Consistent marginals for the spin-½ XXZ bond-alternating chain with a field along z and a staggered field along x

Each cell n ∈ ℤ has spins aₙ and bₙ of length ½ (ħ = 1), and

H = Σₙ [aˣₙbˣₙ + aʸₙbʸₙ + 2 aᶻₙbᶻₙ + 0.5 (bˣₙaˣₙ₊₁ + bʸₙaʸₙ₊₁) + bᶻₙaᶻₙ₊₁ − 0.5 (aᶻₙ + bᶻₙ) + 0.1 aˣₙ − 0.1 bˣₙ].

Bound the ground-state energy per cell, e, by requiring a cluster's density matrix to look translation invariant.

Gaps and percentages come from the printed, rounded numbers, unless stated otherwise.

On the consecutive sites a₁, b₁, a₂, b₂, a₃ (written a₁…a₃), sharing each term equally among its copies gives

K = (1/2) (aˣ₁bˣ₁ + aʸ₁bʸ₁ + aˣ₂bˣ₂ + aʸ₂bʸ₂ + bᶻ₁aᶻ₂ + bᶻ₂aᶻ₃) + aᶻ₁bᶻ₁ + aᶻ₂bᶻ₂ + (1/4) (bˣ₁aˣ₂ + bʸ₁aʸ₂ + bˣ₂aˣ₃ + bʸ₂aʸ₃) − (1/6) (aᶻ₁ + aᶻ₂ + aᶻ₃) − (1/4) (bᶻ₁ + bᶻ₂) + (1/30) (aˣ₁ + aˣ₂ + aˣ₃) − (1/20) (bˣ₁ + bˣ₂),

whose translates add up to H. The lowest of the 32 levels of K is −1.1454. So e ≥ −1.1454 (bounds are verified and rounded outwards). Averaged over translations, the true state has the same reduced density matrix (marginal) on a₁b₁a₂ and a₂b₂a₃, and minimizing ⟨K⟩ under that condition raises the bound to −1.0680. To see what matters, each row below requires one more operator to have the same mean on all its copies in the cluster. Each was picked for its gain and simplicity, from up to 13 tried at that step.

operator | copies' means in the previous optimal density matrix | e ≥ | part of the full gain so far | lost if only this row is dropped (from unrounded values)
aᶻₙ | 0.01, 0.15, 0.43 | −1.1085 | 48% | 73%
aˣₙ | −0.11, −0.20, −0.41 | −1.0901 | 71% | 24%
aˣₙbˣₙ + aʸₙbʸₙ | −0.455, −0.378 | −1.0760 | 90% | 5%
bˣₙaˣₙ₊₁ + bʸₙaʸₙ₊₁ | −0.088, −0.154 | −1.0726 | 94% | 0.9%
aᶻₙbᶻₙ | −0.235, −0.230 | −1.0717 | 95% | 2%
bᶻₙaᶻₙ₊₁ | −0.088, −0.102 | −1.0710 | 96% | 1%
bᶻₙ | 0.0001, −0.010 | −1.0704 | 97% | 0.7%

The multipliers of these conditions add terms that cancel between translates. Rounded, they give the certificate

K′ = 0.22 (aˣ₁bˣ₁ + aʸ₁bʸ₁) + 0.78 (aˣ₂bˣ₂ + aʸ₂bʸ₂) + 0.4 aᶻ₁bᶻ₁ + 1.6 aᶻ₂bᶻ₂ + 0.3 (bˣ₁aˣ₂ + bʸ₁aʸ₂) + 0.2 (bˣ₂aˣ₃ + bʸ₂aʸ₃) + 0.6 bᶻ₁aᶻ₂ + 0.4 bᶻ₂aᶻ₃ − 0.12 aᶻ₁ − 0.38 aᶻ₂ − 0.14 bᶻ₁ − 0.36 bᶻ₂ − 0.02 aˣ₁ + 0.14 aˣ₂ − 0.02 aˣ₃ − 0.05 bˣ₁ − 0.05 bˣ₂.

The lowest of the 32 levels of K′ is −1.0730. So e ≥ −1.0730. The last row's −1.0704 uses the multipliers before rounding, and the full −1.0680 uses all the conditions, in separate certificates.

Matrix-product states of bond dimension χ give e ≤ −1.046 (χ = 2), −1.0584 (χ = 4) and −1.0585 (χ = 8 to 32). The best product state found has −0.7578, so the correlation energy is about 0.3007. The table's three lower bounds impose no condition, equal means for the terms of H, and equal marginals. The gap from the third to −1.0585 is given relative to the correlation energy.

best cluster tried of each length | states | no condition | terms of H | marginals | gap | time
a₁b₁a₂ | 8 | −1.187 | −1.116 | −1.116 | 19% | 0.02 s
a₁…b₂ | 16 | −1.105 | −1.103 | −1.103 | 15% | 0.02 s
a₁…a₃ | 32 | −1.1454 | −1.0704 | −1.0680 | 3.2% | 0.03 s
a₁…b₃ | 64 | −1.084 | −1.069 | −1.0677 | 3.1% | 0.08 s
a₁…a₄ | 128 | −1.126 | −1.0624 | −1.0611 | 0.86% | 0.4 s
a₁…b₄ | 256 | −1.076 | −1.0622 | −1.0611 | 0.86% | 4 s

Hence −1.0611 ≤ e ≤ −1.0585. The lower bound comes from the marginals on a₁…a₄, by a separate certificate that is not printed. On a₁…b₄, operators outside H close 30% of the gap left at −1.0622.

uncertified mean | optimum on 5 spins | on 8 | trial state
aˣₙbˣₙ + aʸₙbʸₙ | −0.436 | −0.444 | −0.450
aᶻₙbᶻₙ | −0.235 | −0.236 | −0.236
bˣₙaˣₙ₊₁ + bʸₙaʸₙ₊₁ | −0.089 | −0.078 | −0.075
bᶻₙaᶻₙ₊₁ | −0.090 | −0.078 | −0.070
aᶻₙ | 0.005 | 0.005 | 0.006
bᶻₙ | 0.004 | 0.005 | 0.006
aˣₙ | −0.108 | −0.113 | −0.118
bˣₙ | 0.108 | 0.113 | 0.118

The optimum has entropy 0.96 bits on a₁…a₃ but 1.14 on a₁b₁a₂, a drop that no translation-invariant state can have. On a₁…b₄ the drop is 0.36 bits.

With coefficient g on O = −aˣₙ + bˣₙ, equal marginals within a₁…a₄ and freshly optimized trial states with χ ≤ 16 give:

g | e ≥ | e ≤ | product state | gap | ⟨O⟩ at the optimum | in the trial state
−0.05 | −1.0525 | −1.0494 | −0.7520 | 1.0% | 0.118 | 0.124
−0.1 | −1.0611 | −1.0585 | −0.7578 | 0.86% | 0.226 | 0.236
−0.15 | −1.0749 | −1.0727 | −0.7676 | 0.72% | 0.321 | 0.331
−0.2 | −1.0930 | −1.0913 | −0.7812 | 0.55% | 0.401 | 0.409
−0.3 | −1.13956 | −1.13859 | −0.81973 | 0.30% | 0.524 | 0.528